Spin-polarized electrons in the n = 3 Landau level at ν = 1/5 with Coulomb repulsion: bounds in the thermodynamic limit

Spin-polarized electrons are restricted to the n = 3 Landau level of the infinite plane, at filling ν = 1/5. In units of the magnetic length ℓ and e²/ℓ, the potential's Fourier transform is 2πf(q)/q with f = 1, the level's form factor is F(q) exp(−q²/4) with F = 1 − (3/2) q² + (3/8) q⁴ − (1/48) q⁶, and a uniform background cancels the q = 0 term. Bound e, the least energy per particle of a translation-invariant state.

Bounds are rounded outwards (lower ones down, upper ones up). Gaps come from the printed numbers.

A full level has the exchange energy −X, with X = ½∫ f F² exp(−q²/2) dq ≈ 0.35984 (rounded up), and uniform Hartree–Fock has e₀ = −νX ≈ −0.0720. Fourier components b_G of the local filling add Σ b_G² U(G)/(2ν), where U is the direct minus the exchange potential. These periodic states (the crystals are triangular), averaged over translations, bound e from above. Each shows its first shells with |b_G| > 0.002, with U at the unrounded G, and r collects the other shells and the rounding.
Stripes of wave number 0.9, G ≈ 0.90, 1.80, 2.70: e₀ + (5/2)·[2·0.187²·(−0.439) + 2·0.151²·(−0.341) + 2·0.101²·(−0.310) + r] ≤ −0.211, with r ≈ −0.0033.
Electron crystal, G ≈ 1.20, 2.09, 2.41: e₀ + (5/2)·[6·0.139²·(−0.346) + 6·0.067²·(−0.352) + 6·0.047²·(−0.329) + r] ≤ −0.209, with r ≈ −0.001.
Two-electron bubbles, G ≈ 0.85, 1.48, 1.70: e₀ + (5/2)·[6·0.137²·(−0.438) + 6·0.053²·(−0.308) + 6·0.027²·(−0.329) + r] ≤ −0.2316, with r ≈ −0.0079.
Three-electron bubbles, G ≈ 0.70, 1.20, 1.39: e₀ + (5/2)·[6·0.136²·(−0.339) + 6·0.050²·(−0.346) + 6·0.023²·(−0.311) + r] ≤ −0.205, with r ≈ −0.0095.

The pair projector on relative angular momentum m has the Fourier transform 4π L_m(q²) exp(−q²/2), with Laguerre's L_m. A positive-definite interaction costs at least its Hartree energy less its self-energy, which for that projector is ν − (−1)^m per particle. Pairs with even m don't occur, so their energies can be changed freely, and the others can be lowered. So add any pair energies w_m with w_m ≤ 0 for odd m and P(q) = f F² + 2q Σ w_m L_m(q²) ≥ 0 for q ≥ 0. Then e ≥ −X − (4/5) Σ_even w_m + (6/5) Σ_odd w_m.
With w₀, …, w₈ = −0.0674, 0, −0.0299, −0.0076, −0.0327, −0.0172, −0.0482, −0.0101, 0, Σ w_m L_m(x) = −0.2131 + 0.6593 x − 1.356 x²/2! + 1.6279 x³/3! − 1.1952 x⁴/4! + 0.5185 x⁵/5! − 0.1189 x⁶/6! + 0.0101 x⁷/7!, at x = q². An exact root count shows P ≥ 0, with local minima of 0.00016 at q ≈ 0.92, 0.00068 at q ≈ 2.02, 0.025 at q ≈ 3.13 and 0.92 at q ≈ 4.41. So e ≥ −0.35984 + (−4/5)·(−0.1782) + (6/5)·(−0.0349) ≥ −0.2592.

The table gives the best such bound, with w_m to six places, as more m are used, so its rows are separate certificates that can beat the more coarsely rounded working above. It also describes the dual optimum (uncertified): the rings where P = 0, which carry all its structure factor, and its pairs per particle in each channel, which would be 2/5 without correlations.
m ≤ | e ≥ | gap | first rings, q | pairs, m = 1, 3, … | time
0 | −0.3599 | 80% | – | – | 30 ms
2 | −0.3599 | 80% | – | – | 0.3 s
4 | −0.3599 | 80% | – | – | 90 ms
6 | −0.3599 | 80% | – | – | 90 ms
8 | −0.2590 | 17% | 0.92, 2.02, 3.14 | 0.50, 0, 0, 0 | 0.3 s
12 | −0.2486 | 11% | 0.97, 1.91, 2.82 | 0.34, 0, 0, 0 | 0.3 s
20 | −0.2484 | 11% | 0.97, 1.90, 2.78 | 0.34, 0, 0, 0 | 0.6 s
32 | −0.2484 | 11% | 0.97, 1.90, 2.76 | 0.34, 0, 0, 0 | 1 s
So −0.2484 ≤ e ≤ −0.2316, with the lower bound from the row m ≤ 20, whose own certificate isn't printed. Gaps are shares of e₀ − (−0.2316) = 0.1596, and include the trial state's error.

Other fillings, with m ≤ 20:
ν | e ≥ | e ≤ | best state tried
1/6 | −0.2389 | −0.2165 | two-electron bubbles
1/4 | −0.2624 | −0.2405 | two-electron bubbles
1/3 | −0.2816 | −0.2566 | three-electron bubbles
2/5 | −0.2928 | −0.2624 | three-electron bubbles
1/2 | −0.3075 | −0.2795 | stripes of wave number 0.85